Closed-walk bounds for the Γ-matrix Kitaev model on the stacked honeycomb lattice, K = (1, 1)

Spins 3/2, each with five anticommuting Hermitian matrices Γ that square to 1, sit on the infinite stacked honeycomb lattice (identical layers directly above each other). Its 3D cell has two sites (A1, A2), and A2(−1,0,0) is A2 shifted by (−1,0,0) cells. Each cell's five bonds form two symmetry classes:
class 1, K₁ = 1: A1–A2, A1–A2(−1,0,0), A1–A2(0,−1,0) (in a layer, making sheets)
class 2, K₂ = 1: A1–A1(0,0,1), A2–A2(0,0,1) (between layers, making chains)
A site uses a different Γ for each of its bonds in H = Σ K ΓᵢΓⱼ. Bound the ground-state energy per site, e, without assuming a flux sector.

Bounds are rounded outwards (lower ones down, upper ones up), and any percentage after “over” down. Gaps come from the printed bounds.

Kitaev's mapping turns H into free Majorana fermions with conserved bond signs uᵢⱼ = −uⱼᵢ = ±1. For the best signs, e = −⟨|ε|⟩/2, averaged over the eigenvalues ε of Mᵢⱼ = iKuᵢⱼ. Row sums show |ε| ≤ 5. The moments μₙ = ⟨εⁿ⟩ count closed walks, and odd loops cancel against their reverses. Let w₁, w₂, w₃, w₄ be the mean product of iu around these loops, from −1 (π flux) to 1:
w₁: A1–A2–A2(0,0,1)–A1(0,0,1), three squares a cell
w₂: A1–A2–A2(0,0,1)–A1(0,0,1)–A2(−1,0,1)–A2(−1,0,0), six hexagons a cell
w₃: A1–A2–A2(0,0,1)–A2(0,0,2)–A1(0,0,2)–A1(0,0,1), three hexagons a cell
w₄: A1–A2–A1(1,0,0)–A2(1,−1,0)–A1(1,−1,0)–A2(0,−1,0), one hexagon a cell
With ΣK² = 5 at A1,
  μ₂ = 5
  μ₄ = 45 + 12w₁
  μ₆ = 485 + 288w₁ + 36w₂ + 18w₃ + 6w₄
  μ₈ = 5737 + 5376w₁ + 1200w₂ + 600w₃ + 192w₄ + 792v
where −1 ≤ v ≤ 1 averages the 87 further loops a cell that 8 steps can trace.

Cauchy–Schwarz gives e ≥ −√μ₂/2 ≥ −1.1181. An even polynomial that touches t = |ε| from above at 2 and 3 uses more:
  1116 + 583t² − 32t⁴ + t⁶ − 1500t = (t − 2)²(t − 3)²(31 + 10t + t²) ≥ 0.
Averaging gives 1500⟨|ε|⟩ ≤ 3076 − 96w₁ + 36w₂ + 18w₃ + 6w₄, which is at most 3232, at w₁ = −1, w₂ = 1, w₃ = 1 and w₄ = 1. So e ≥ −404/375 > −1.0774.

For a trial sector, take u = 1 along each bond as listed, but −1 on A1–A2 and A2–A2(0,0,1), repeated in every cell. Then w₁ = −1, w₂ = 1, w₃ = 1 and w₄ = 1, and this sector has μ₄ = 33 and μ₆ = 257. Hölder's inequality gives e ≤ −√(μ₂³/μ₄)/2 ≤ −0.9731, and polynomials under |ε| of degree 8 and 32 give −1.0437 and −1.0670. An uncertified band sum is −1.0675.

Any even polynomial above |ε| on [0, 5] bounds e from below once every loop is given its worst flux. A linear program picks one of each degree, and Sturm's theorem checks it. The last two columns describe the uncertified optimum, and like the gap they use the loop relations.
degree | loop types | e ≥ | with loop relations | relative gap to −1.0670 | touches at t | w₁, w₂, w₃, w₄
2 | 0 | −1.1181 | −1.1181 | 4.8% | 2.2 | –
4 | 1 | −1.1004 | −1.1004 | 3.1% | 2.1, 5.0 | −1
6 | 4 | −1.0755 | −1.0755 | 0.80% | 1.7, 2.9 | −1, 1, 1, 1
8 | 13 | −1.0755 | −1.0738 | 0.64% | 1.6, 2.9, 5.0 | −1, 1, 1, 1
10 | 66 | −1.0755 | −1.0699 | 0.27% | 1.4, 2.5, 3.3 | −0.99, 1, 1, 1
The 1979 loop relations at degree 10 are among the linear inequalities that follow when two loops' signs fix that of a third.

The best lower bound is the table's entry for degree 10 with loop relations, from a separate polynomial that isn't printed. So −1.0699 ≤ e ≤ −1.0670. At degree 10 with the loop relations, w₁ ≥ −0.92 would force e ≥ −1.0669, so over 96% of those squares have π flux; and w₂ ≤ 0.89 would force e ≥ −1.0667, so over 94% of those hexagons have zero flux; and w₃ ≤ 0.88 would force e ≥ −1.0669, so over 94% of those hexagons have zero flux. Only w₁, w₂ and w₃ were tested in this way.